Bose–Hubbard model on the simple orthorhombic lattice at fixed chemical potential: moment bootstrap

Each site of the infinite simple orthorhombic lattice holds any number of bosons, n = b†b. A site has 2 a-axis bonds, 2 b-axis bonds and 2 c-axis bonds.
H = −Σ_a-axis (b_i†b_j + h.c.) − 2 Σ_b-axis (b_i†b_j + h.c.) − 2 Σ_c-axis (b_i†b_j + h.c.) + 10 Σ n_i(n_i − 1) − 27 Σ n_i.
Bound e, the lowest energy per site over all particle numbers.

Bounds and proved ranges are rounded outwards (lower ends down, upper ends up). Gaps come from the rounded bounds.

For a first lower bound, dropping (b_i − b_j)†(b_i − b_j) ≥ 0 from every bond leaves 10n(n − 1) − 37n on each site. For n = 0, 1, 2, … this convex function starts 0, −37, −54, −51, −28, so e ≥ −54.

Trial states give the upper bounds −44.54 from a mean-field product with ⟨n⟩ = 2.20 and |⟨b⟩| = 1.34; −44.66 from a product of clusters of 4 sites.

The bootstrap works with the moments of a large periodic lattice's ground state, which stays a ground state when averaged over the space group, complex conjugation and the global phase. Let 1 be a neighbour of site 0 across an a-axis bond, 2 be a neighbour across a b-axis bond and 3 be a neighbour across a c-axis bond, and average over the choices. Then
e = −27⟨n⟩ + 10⟨b†²b²⟩ − 2⟨b₀†b₁⟩ − 4⟨b₀†b₂⟩ − 4⟨b₀†b₃⟩.
Minimizing this under constraints that the ground state obeys gives a lower bound. For any operators O, the matrix ⟨O†O′⟩ is positive (positivity), and ⟨[H, O]⟩ = 0 (stationarity). As no O can lower the energy, the matrix G(O, O′) = ½⟨O†[H, O′] + O′†[H, O]⟩ is positive too (stability). For example,
G(b, b) = 27⟨n⟩ − 20⟨b†²b²⟩ + 2⟨b₀†b₁⟩ + 4⟨b₀†b₂⟩ + 4⟨b₀†b₃⟩
G(b†, b†) = −27 + 13⟨n⟩ + 20⟨b†²b²⟩ − 2⟨b₀†b₁⟩ − 4⟨b₀†b₂⟩ − 4⟨b₀†b₃⟩
G(n, n) = 2⟨b₀†b₁⟩ + 4⟨b₀†b₂⟩ + 4⟨b₀†b₃⟩
G(b², b²) = 34⟨b†²b²⟩ − 40⟨b†³b³⟩ + 4⟨b₀†²b₀b₁⟩ + 8⟨b₀†²b₀b₂⟩ + 8⟨b₀†²b₀b₃⟩
G(b†b², b†b²) = 7⟨b†²b²⟩ − 33⟨b†³b³⟩ − 20⟨b†⁴b⁴⟩ + 4⟨b₀†²b₀b₁⟩ + 8⟨b₀†²b₀b₂⟩ + 8⟨b₀†²b₀b₃⟩ + 2⟨b₀†³b₀²b₁⟩ + 4⟨b₀†³b₀²b₂⟩ + 4⟨b₀†³b₀²b₃⟩
G(b†², b†²) = −68 + 104⟨n⟩ + 206⟨b†²b²⟩ + 40⟨b†³b³⟩ − 8⟨b₀†b₁⟩ − 16⟨b₀†b₂⟩ − 16⟨b₀†b₃⟩ − 4⟨b₀†²b₀b₁⟩ − 8⟨b₀†²b₀b₂⟩ − 8⟨b₀†²b₀b₃⟩
G(b, b†b²) = 7⟨b†²b²⟩ − 20⟨b†³b³⟩ + 2⟨b₀†²b₀b₁⟩ + 4⟨b₀†²b₀b₂⟩ + 4⟨b₀†²b₀b₃⟩

The first rung is positivity for the operators 1, b₀², b₀³, and b, b† and n on site 0 and its 6 neighbours. Later rungs add stationarity and stability, which grow with the moments in use, and these groups of operators with their adjoints (not counting any that the first rung has):
hops (12 operators): b_i†b_j, n_j on bonds at site 0
far (36 operators): b within two steps
cubics (62 operators): b_i, n_i b_i, n_i b_j, b_i†b_j² on the hops' bonds
pairs (25 operators): b_i², b_i b_j there
quartics (37 operators): b_i†²b_i², b_i†²b_i b_j, n_i n_j there
integers: ⟨O†(n₀ − m)(n₀ − m − 1)O′⟩ is positive, for m = 0…3 and O of degree 2 or less
Each dual certificate is checked in interval arithmetic. Its residual is controlled by a priori bounds ⟨b†ᵏbᵏ⟩ ≤ 2.9, 5.3, 7.8, 8.7, … for k = 1, 2, …, which follow from G(bᵏ, bᵏ) ≥ 0.

Each row keeps the earlier constraints. Where there was a choice, the first column shows the gap that each candidate would leave, and the best was taken. Gaps to −44.66 are relative to the size of the best trial state's hopping energy, which is 18.0.
gap if added | added | moments | largest matrix | e ≥ | gap | seconds (other candidates excluded)
– | first rung | 21 | 8 | −55.23 | 59% | 0.03
– | stationarity and stability | 40 | 8 | −55.23 | 59% | 0.03
hops 12%, far 59%, cubics 22%, pairs 59%, quartics 38%, integers 52% | hops | 244 | 20 | −46.78 | 12% | 0.1
far 12%, cubics 7.9%, pairs 8.7%, quartics 6.5%, integers 12% | quartics | 563 | 57 | −45.83 | 6.5% | 0.8
far 6.5%, cubics 5.5%, pairs 6.5%, integers 6.2% | cubics | 1618 | 57 | −45.65 | 5.5% | 8
far 4.1%, pairs 5.5%, integers 5.5% | far | 2277 | 57 | −45.39 | 4.1% | 18
pairs 4.1%, integers 4.1% | integers | 2277 | 57 | −45.39 | 4.1% | 21
– | pairs | 2277 | 57 | −45.38 | 4.0% | 21
The last rung has 199 stationarity equations. Its gap is 9.1% without stability, 7.9%* without quartics, 6.2% without hops, 6.2% without cubics, 5.4% without far, 4.1% without stationarity, 4.1% without integers and 4.1% without pairs. An asterisk means that the solver stalled short of the optimum, and the entry is the best that was certified with those constraints or some of them.

Some optimal moments of the first and last rungs follow. They are uncertified, and quantities at an optimum use their unrounded values. Extremizing a moment on the last rung, with the energy held below the best trial state's, proves a range for it. A dash marks a first-rung moment that isn't in e, or a range that wasn't calculated.
moment | first rung | last rung | proved range
⟨n⟩ | 2.35 | 2.21 | 2.11 to 2.30
⟨b†²b²⟩ | 3.17 | 3.27 | 2.90 to 3.56
⟨b₀†b₁⟩ | 2.35 | 1.80 | 1.31 to 1.91
⟨b₀†b₂⟩ | 2.350 | 1.840 | –
⟨b₀†b₃⟩ | 2.350 | 1.840 | –
⟨n₀n₁⟩ | – | 4.836 | –
⟨b†³b³⟩ | – | 2.809 | –
At the last optimum, G(b, b†b²)² ≤ G(b, b) G(b†b², b†b²) reads 0.255² ≤ 12.7 × 8.15. The density is strictly between 2 and 3, which excludes a Mott insulator of integer filling. In all, −45.38 ≤ e ≤ −44.66. Fitted to the last rung's moments, the operator A ≈ b₀ + 1.09n₀b₀ − 0.27 Σ_a-axis b_j − 0.6 Σ_b-axis b_j − 0.6 Σ_c-axis b_j + 0.041n₀ Σ_a-axis b_j + 0.11n₀ Σ_b-axis b_j + 0.11n₀ Σ_c-axis b_j − 0.079 Σ_a-axis n_j b_j − 0.12 Σ_b-axis n_j b_j − 0.12 Σ_c-axis n_j b_j has ⟨A†A⟩ = 0.0085 before rounding, against 2.2 for its first term alone, so its square is a nearly tight constraint.

With stationarity, stability, hops, quartics and cubics added, at other chemical potentials:
coefficient of Σ n | e ≥ | trial state's e | ⟨n⟩
−17 | −26.13 | −25.25 | 1.51 to 1.84
−22 | −35.25 | −34.31 | 1.78 to 2.09
−32 | −57.34 | −56.30 | 2.30 to 2.60
−37 | −70.31 | −69.22 | 2.56 to 2.85